The saturation field of a Heisenberg magnet on the infinite cubic lattice with pendant sites

Site i has spin sᵢ and spin vector Sᵢ (ħ = 1), for which its name also stands. Letters name the sites of a cell, subscripts give the cell's coordinates, and H is the sum of h over all translations. When −BΣᵢ Sᵢᶻ is added, the fully polarized state is a ground state exactly when B ≥ B*. Enclose B* for
  (a) h = 3a₀₀₀·a₁₀₀ + 3a₀₀₀·a₀₁₀ + 3a₀₀₀·a₀₀₁ + a₀₀₀·b₀₀₀, with all spins 3/2
  (b) h = a₀₀₀·a₁₀₀ + a₀₀₀·a₀₁₀ + a₀₀₀·a₀₀₁ + 2a₀₀₀·b₀₀₀, with all spins 1/2
  (c) h = 2a₀₀₀·a₁₀₀ + 2a₀₀₀·a₀₁₀ + 2a₀₀₀·a₀₀₁ + a₀₀₀·b₀₀₀, with all spins 1/2
  (d) h = 3a₀₀₀·a₁₀₀ + 3a₀₀₀·a₀₁₀ + 3a₀₀₀·a₀₀₁ + 2a₀₀₀·b₀₀₀, with all spins 3/2

Bounds are rounded outwards (lower ones down, upper ones up). Percentages come from the rounded numbers as printed.

(a) Put nᵢ = sᵢ − Sᵢᶻ ≥ 0 and let J be the couplings. Counted from the polarized state, the energy is Σ Jnᵢnⱼ + Σ (B − Σⱼ Jsⱼ)nᵢ plus the transverse exchange. With |A|² = A†A, that exchange is the cross part of W/2, where
  W = 3|a₀₀₀⁺ + a₁₀₀⁺|² + 3|a₀₀₀⁺ + a₀₁₀⁺|² + 3|a₀₀₀⁺ + a₀₀₁⁺|² + (1/4)|a₀₀₀⁺ + 4b₀₀₀⁺|² + translates.
The rest of W is Σ κᵢSᵢ⁻Sᵢ⁺, and Sᵢ⁻Sᵢ⁺ = nᵢ(2sᵢ + 1 − nᵢ) ≤ 2sᵢnᵢ. Both W and Σ Jnᵢnⱼ are nonnegative and can be dropped. So no number of flips lowers the energy once B ≥ Σⱼ Jsⱼ + κᵢsᵢ at every site:
site | Σⱼ Jsⱼ | κᵢ | field
a | 57/2 | 3 + 3 + 3 + 3 + 3 + 3 + 1/4 = 73/4 | 447/8
b | 3/2 | 4 | 15/2
So B* ≤ 447/8.

One magnon, made by Σ uᵢSᵢ⁻, lowers the energy if B < Σ Jsᵢsⱼ(uᵢ − uⱼ)²/Σ sᵢuᵢ². With u = (1, 0), changing sign from cell to cell along x, y and z,
  B* ≥ [(81/4)·2² + (9/4)·1²]/[(3/2)·1²] = 111/2 = 55.5.

Hence 55.5 ≤ B* ≤ 55.875, a gap of 0.68% of the lower bound.

(b) Now
  W = |a₀₀₀⁺ + a₁₀₀⁺|² + |a₀₀₀⁺ + a₀₁₀⁺|² + |a₀₀₀⁺ + a₀₀₁⁺|² + (1/2)|a₀₀₀⁺ + 4b₀₀₀⁺|² + translates.
It is enough that B reach these fields:
site | Σⱼ Jsⱼ | κᵢ | field
a | 4 | 1 + 1 + 1 + 1 + 1 + 1 + 1/2 = 13/2 | 29/4
b | 1 | 8 | 5
So B* ≤ 29/4.

With u = (5, −1), changing sign from cell to cell along x, y and z,
  B* ≥ [(3/4)·10² + (1/2)·6²]/[(1/2)·5² + (1/2)·1²] = 93/13 ≥ 7.1538.

Hence 7.1538 ≤ B* ≤ 7.25, a gap of 1.3% of the lower bound.

(c) Now
  W = 2|a₀₀₀⁺ + a₁₀₀⁺|² + 2|a₀₀₀⁺ + a₀₁₀⁺|² + 2|a₀₀₀⁺ + a₀₀₁⁺|² + (1/4)|a₀₀₀⁺ + 4b₀₀₀⁺|² + translates.
It is enough that B reach these fields:
site | Σⱼ Jsⱼ | κᵢ | field
a | 13/2 | 2 + 2 + 2 + 2 + 2 + 2 + 1/4 = 49/4 | 101/8
b | 1/2 | 4 | 5/2
So B* ≤ 101/8.

With u = (1, 0), changing sign from cell to cell along x, y and z,
  B* ≥ [(3/2)·2² + (1/4)·1²]/[(1/2)·1²] = 25/2 = 12.5.

Hence 12.5 ≤ B* ≤ 12.625, a gap of 1.0% of the lower bound.

(d) Now
  W = 3|a₀₀₀⁺ + a₁₀₀⁺|² + 3|a₀₀₀⁺ + a₀₁₀⁺|² + 3|a₀₀₀⁺ + a₀₀₁⁺|² + (1/2)|a₀₀₀⁺ + 4b₀₀₀⁺|² + translates.
It is enough that B reach these fields:
site | Σⱼ Jsⱼ | κᵢ | field
a | 30 | 3 + 3 + 3 + 3 + 3 + 3 + 1/2 = 37/2 | 231/4
b | 3 | 8 | 15
So B* ≤ 231/4.

With u = (1, 0), changing sign from cell to cell along x, y and z,
  B* ≥ [(81/4)·2² + (9/2)·1²]/[(3/2)·1²] = 57.

Hence 57 ≤ B* ≤ 57.75, a gap of 1.3% of the lower bound.